The one-dimensional soft-Coulomb model of Li₂²⁺

Four electrons on a continuous line repel by w(r) = 1/√(r² + 1), in atomic units. Fixed nuclei of charges 3 and 3 at x = −1 and 1 attract each with v(x) = −3/√((x + 1)² + 1) − 3/√((x − 1)² + 1). E is the lowest triplet, and E′ the second triplet. Nuclear repulsion is not included.

Bounds, including those on v, orbital energies and Onsager's cost, are rounded outwards (lower ones down, upper ones up). Gaps and the percentage recovered come from the printed numbers.

Cutting the line at ±13 with Neumann conditions can only lower E, and v ≥ −0.463 outside. With one, two, three or four electrons out there, their repulsion dropped and the rest bounded as below, the energy is at least −9.585 − 0.463 = −10.048, −7.372 − 2 × 0.463 = −8.298, −4.047 − 3 × 0.463 = −5.436 or −4 × 0.463 = −1.852. So a lower bound for |x| < 13 holds on the whole line, up to −10.048.

At the nuclei, v(1) = −3/√5 − 3 = −4.342. Inside the cuts, orbitals 1 to 5 have energies of at least −4.047, −3.338, −2.461, −1.840, −1.397. Dropping w gives E ≥ −2 × 4.047 − 3.338 − 2.461 = −13.893.

Onsager: w is positive definite, so the four electrons with countercharges 1.7 and 1.7 at −1 and 1 have energy ≥ 0, self-terms included. In place of their repulsion, v becomes −1.3/√((x + 1)² + 1) − 1.3/√((x − 1)² + 1), at a cost of ½(4 + 1.7² + 1.7²)w(0) + 2.89w(2) ≤ 6.183. The new levels inside the cuts give E ≥ −2 × 1.670 − 1.182 − 0.727 − 6.183 = −11.432, recovering 75% of w's effect (about 3.28).

A preliminary trial state gives E ≤ −10.6. Bazley's inequality w ≥ P[P(w + c)⁻¹P]⁻¹P − c holds for any projection P and shift c > 0. If P keeps the orbital products with energy under the cutoff −10.6 + 6c, all others stay at or above −10.6, and a finite matrix gives the bound. Projected singly, the pairs in the orbitals (1,1,2,3), even or odd under exchange, would trade means for harmonic means:
pair | number | ⟨w⟩ | 1/⟨1/(w + 0.1)⟩ − 0.1
(1,1) even | 1 | 0.748 | 0.693
(1,2) odd | 1.5 | 0.649 − 0.131 ≈ 0.518 | 0.479
(1,2) even | 0.5 | 0.649 + 0.131 ≈ 0.780 | 0.730
(1,3) odd | 1.5 | 0.564 − 0.048 ≈ 0.516 | 0.473
(1,3) even | 0.5 | 0.564 + 0.048 ≈ 0.612 | 0.508
(2,3) odd | 1 | 0.558 − 0.104 ≈ 0.454 | 0.385
First order is about −13.893 + 0.748 + 1.5 × 0.518 + 0.5 × 0.780 + 1.5 × 0.516 + 0.5 × 0.612 + 0.454 ≈ −10.444. The cutoff −10 keeps 113 triplets and gives −10.625. The best trial state's main configurations in the first eight orbitals have these uncertified weights.
orbitals | energy | in that matrix's lowest state | in the best trial state
(1,1,2,3) | −2 × 4.047 − 3.338 − 2.461 = −13.893 | 0.8549 | 0.8499
(1,1,2,5) | −2 × 4.047 − 3.338 − 1.397 = −12.829 | 0.0931 | 0.0954
(1,1,3,4) | −2 × 4.047 − 2.461 − 1.840 = −12.395 | 0.0386 | 0.0401
(1,2,2,4) | −4.047 − 2 × 3.338 − 1.840 = −12.563 | 0.0050 | 0.0050
(1,2,3,3) | −4.047 − 3.338 − 2 × 2.461 = −12.307 | 0.0042 | 0.0043
(1,2,3,5) | −4.047 − 3.338 − 2.461 − 1.397 = −11.243 | 0.0017 | 0.0019
(1,1,4,5) | −2 × 4.047 − 1.840 − 1.397 = −11.331 | 0.0009 | 0.0010
all others | – | 0.0016 | 0.0024

Rayleigh–Ritz with walls at ±13 gives upper bounds, and gaps are relative to w's effect, 3.28.
c | cutoff | Neumann states | lower | upper | gap | time
0.1 | −10 | 113 | −10.625 | −10.607 | 0.55% | 0.33 s
0.3 | −8.8 | 329 | −10.6149 | −10.6084 | 0.20% | 0.65 s
0.5 | −7.6 | 836 | −10.6117 | −10.6089 | 0.085% | 1.6 s
With fewer states, Neumann cuts at ±3 give −10.807 inside but only −11.710 outside, and walls there give −10.224. Neumann cuts at ±6 give −10.614 inside and −10.597 outside, and walls there give −10.607. Altogether −10.6117 ≤ E ≤ −10.6089.

The same method encloses the other state.
state | bound without w (inside the cuts) | main orbitals and weight | lower | upper | minus E
second triplet | −13.272 | (1,1,2,4), 71% | −10.2617 | −10.2591 | [0.3472, 0.3526]

Moving the two nuclei gives:
distance | nuclear repulsion | that plus E | E′ − E
1 | 9w(1) = 6.3640 | [−5.2917, −5.2878] | [0.3390, 0.3510]
1.5 | 9w(1.5) = 4.9923 | [−6.1521, −6.1487] | [0.3471, 0.3572]
2 | 9w(2) = 4.02492 | [−6.5868, −6.5839] | [0.3472, 0.3526]
2.5 | 9w(2.5) = 3.3425 | [−6.7820, −6.7764] | [0.2929, 0.3048]
3.5 | 9w(3.5) = 2.4725 | [−6.8923, −6.8873] | [0.0941, 0.1050]
The total falls at each step outwards.